A moment bootstrap for the spinless t–V model on the diamond chain at n = 1/3

Spinless fermions move on an infinite one-dimensional lattice with sites A, B and C in each cell. Each cell's bonds, with the far end's cell offset in brackets, are A–B, A–C, B–A(1), C–A(1). Coordination numbers are 4 for A, and 2 for B and C.

  H = Σ_bonds [−t T_ij + V n_i n_j],

with T_ij = c†_i c_j + h.c. and n_i = c†_i c_i. Here t = 1 and V = −1. There are n = 1/3 fermions per site, or 1 per cell, and e is the ground-state energy per site. Which families of operators raise the lower bound on e most?

Bounds on e are rounded outwards (lower ones down, upper ones up). Gaps and percentages come from the rounded bounds.

For any operators O_a, the matrix ⟨O_a† O_b⟩ is positive semidefinite. The expectation values (moments) of a ground state averaged over the symmetries of H obey this. So the least energy of all symmetric moments that do, and that have the given density, is a lower bound, which a sum of squares certifies. Sites are named by position, so B1 is site B of cell 1. The equations of motion
  [c(A1), H] = −[c(B0) + c(C0) + c(B1) + c(C1)] − [n(B0) + n(C0) + n(B1) + n(C1)] c(A1),
  [c(B0), H] = −[c(A0) + c(A1)] − [n(A0) + n(A1)] c(B0)
suggest which O to try.

Positive density matrices on single bonds, kept throughout, give e ≥ −0.94281. At that optimum the amplitudes g = ⟨c†_i c_j⟩ around site A have Σg² = 4 × 0.3536² ≈ 0.500, above Pauli's limit ⟨n⟩(1 − ⟨n⟩) = 0.500 × 0.500 ≈ 0.250. Operators are taken from windows: those of radius 0 to 8, counted in bonds, around the sites A0 B0 C0 A1 hold 4, 8, 10, 14, …, 26 and 28 sites. Taking as O every c_i and c†_i in the largest window gives −0.76187. With windows of radius 0, 1, 2, 3, 5 and 8 this bound is −0.79685, −0.77556, −0.76896, −0.76572, −0.76317 and −0.76187.

Upper bounds come from trial states. Uncorrelated sites, filled at random, have energy −4/27. A Hartree–Fock state with about equal densities on equivalent sites gives e ≤ −0.69922. Matrix-product states of bond dimension 16 and 40 give e ≤ −0.70557 and −0.70559. A gap is the distance from a lower bound to −0.70559, relative to the energy −4/27 + 0.70559 ≈ 0.55744 gained over the uncorrelated sites.

Each round now tries every remaining family and keeps the best. One-site operators fill the window of radius 7, and the others that of radius 6, which has 28 bonds. Here a pair i, j is a bond; a triple i, j, k is any three connected sites; l is two bonds from i; ñ_i = n_i − ½. Adjoints are included. The 6-site ρ is the density matrix of the sites A0 B0 C0 A1 B1 C1. A ground state also has ⟨[H, O]⟩ = 0, which is tried for number-conserving O of low degree whose equation needs no new moments. Each entry is the rise of the rounded lower bound, in percent of the distance 0.05628 from −0.76187 to the upper bound, and 0 stands for anything under 0.05.
family | new moments at first | round 1 | round 2
{n_i, c†_i c_j} | 146 | 31.8 | 0.4
c_i c_j | 39 | 0 | 0
ñ_i c_j | 213 | 54.1 | 16.0
ñ_i ñ_j | 39 | 0 | 0
c†_i c_j c_k | 1080 | 41.3 | 18.9
ñ_i ñ_j c_k | 1125 | 8.1 | 22.9
c_i c_j c_k | 158 | 0 | 2.5
c†_i c_l | 137 | 0 | 0
ñ_i c_l | 358 | 0 | 14.7
6-site ρ | 222 | 55.7 | kept
⟨[H, O]⟩ = 0 | 0 | no equations | 1.4
Once 6-site ρ is in, the gain from ñ_i ñ_j c_k grows from 8.1% to 22.9%. Once 6-site ρ is in, the gain from ñ_i c_l grows from 0% to 14.7%. Most of what ñ_i c_j offered in round 1 is also supplied by 6-site ρ. Most of what {n_i, c†_i c_j} offered in round 1 is also supplied by 6-site ρ.

In the ladder each row adds to those above it. The last columns are some uncertified means at one optimum. Sums and limits use their unrounded values.
added | moments | largest matrix | seconds for this solve alone | lower bound | gap | T_ij | n_i n_j | Σg² | Pauli's limit
bonds only | 4 | 2 | <0.1 | −0.94281 | 43% | 0.707 | 0.000 | 0.500 | 0.250
c_i | 38 | 28 | <0.1 | −0.76187 | 10% | 0.451 | 0.121 | 0.203 | 0.248
6-site ρ | 260 | 28 | 0.2 | −0.73051 | 4.5% | 0.436 | 0.112 | 0.190 | 0.248
ñ_i ñ_j c_k | 1292 | 184 | 8 | −0.71761 | 2.2% | 0.438 | 0.100 | 0.192 | 0.249

From the bound −0.71761 after round 2, leaving out 6-site ρ costs 0.03970; c_i costs 0.02252; ñ_i ñ_j c_k costs 0.01290.

The gap 0.01202 of the best bound splits among the terms of H by the difference of their uncertified means:
term | coefficient per site | mean in the bound | in the best trial state | part of the gap
T_ij | −4/3 | 0.4380 | 0.4451 | −0.0095
n_i n_j | −4/3 | 0.1002 | 0.0841 | 0.0215

Result: −0.71761 ≤ e ≤ −0.70559, a gap of 2.2%. The best mean-field energy found, −0.69922, is too high by 0.00637 to 0.01839.